A two-dimensional exciton near a dielectric interface

At the distance d = 3 begins a medium with 9 times the permittivity, so v = 1/r − 0.8/√(r² + 36). In excitonic units the relative motion in the continuum plane has H = −½∇² + V, with V = −v. Enclose E, the lowest level with angular momentum m = 2.

Bounds are rounded outwards (lower ones down, upper ones up), and coefficients so as to raise the parabola. Gaps and percentages come from the printed numbers.

On radial functions, with measure r dr, H = −½(d²/dr² + (1/r)d/dr) + 2/r² + V. Near 0, v ≈ 1/r − 2/15, and far out v ≈ 0.2/r + 14.4/r³. Since V ≥ −1/r, the Coulomb level with no nodes, n = 5/2, gives E ≥ −1²/(2·2.5²) = −2/25. V is concave in r², so it lies below the parabola −0.00804 + 0.000001768r² that touches at r = 40. Its frequency is ω = √0.000003536, so E ≤ −0.00804 + 3ω ≤ −0.00239.

The positive function ψ = r² (r + 3.5)^(−1.855) exp(−0.08r) has
  Hψ/ψ = V − 0.0032 + 1.525/r − 1.4734/(r + 3.5) − 2.6480125/(r + 3.5)².
Interval arithmetic shows that this exceeds −0.00616 everywhere, so by Barta's theorem E does too.
Some values, each from the unrounded v:
r | r·v | V | parabola | Hψ/ψ
0.6 | 0.920 | −1.53 | −0.00804 | 0.488
2 | 0.747 | −0.374 | −0.00803 | 0.0304
5 | 0.488 | −0.0976 | −0.00800 | −0.00576
9 | 0.334 | −0.0372 | −0.00790 | −0.00573
10 | 0.314 | −0.0314 | −0.00786 | −0.00577
20 | 0.234 | −0.0117 | −0.00733 | −0.00613
30 | 0.216 | −0.00718 | −0.00645 | −0.00589
50 | 0.206 | −0.00411 | −0.00362 | −0.00528
90 | 0.202 | −0.00224 | 0.00628 | −0.00456

Temple's E ≥ ⟨H⟩ − variance/(ρ − ⟨H⟩) needs a floor ρ under all but one level of m = 2. Counting nodes in a staircase below V gives ρ = −0.00246. The trial φ = r² (1 − 0.314r)exp(−0.086r) has Hφ = r² (0.215788 + 0.001161172r)exp(−0.086r) + (V + 1/r)φ, so ⟨H⟩ ≈ 0.0018546 − 0.0050741 = −0.0032195, the first term being kinetic, with variance 2.54e-6. Subtracting 2.54e-6/7.60e-4 gives E ≥ −0.0066.

Lehmann's and Ritz's bounds from r² (1 + (α − 0.4)r)exp(−αr), with a geometric sequence of α chosen afresh in each row. The moments (uncertified) are Ritz's, and the variance is that of the mixture with the highest Temple bound. Gaps are relative to the binding at the best upper bound.
functions | first α | ratio | ⟨r⟩ | ⟨v⟩ | variance | lower | upper | gap/binding | seconds, given the α
1 | 0.086 | – | 47.5 | 0.00507 | 2.5e-6 | −0.0066 | −0.0032 | 0.58 | 0.006
2 | 0.28 | 1.5 | 14.0 | 0.0292 | 6.0e-6 | −0.0074 | −0.0051 | 0.39 | 0.008
3 | 0.24 | 1.5 | 15.6 | 0.0261 | 1.9e-6 | −0.00617 | −0.00556 | 0.10 | 0.01
5 | 0.2 | 1.2 | 18.4 | 0.0226 | 1.9e-7 | −0.005846 | −0.005816 | 0.0051 | 0.01
8 | 0.1 | 1.3 | 18.7 | 0.0223 | 2.8e-10 | −0.005828102 | −0.005828030 | 1.2e-5 | 0.02
12 | 0.1 | 1.2 | 18.7 | 0.0223 | 1.8e-12 | −0.00582803342 | −0.00582803286 | 9.6e-8 | 0.03

So −0.00582803342 ≤ E ≤ −0.00582803286. Half of the variance comes from r < 13 with one function, and from r < 2.2 with 12. Relative to the binding energy, the earlier lower bounds fall short of the best upper one by 1270% (Coulomb) and 5.7% (Barta).

Some low levels:
m, level | parabola | lower | upper
0, 1 | −0.367 | −1.8673445 | −1.8673444
1, 1 | −0.0174 | −0.1047149 | −0.1047148
0, 2 | −0.00239 | −0.1084947 | −0.1084946
2, 1 | −0.00239 | −0.0058281 | −0.0058280
1, 2 | −0.001278 | −0.0111673 | −0.0111671
0, 3 | −0.000806 | −0.0129057 | −0.0129056
So 2p lies at least 0.00377 above 2s, with which 1/r makes it degenerate. The first two s levels' upper bounds give binding energies in the ratio 17, against 9 for 1/r.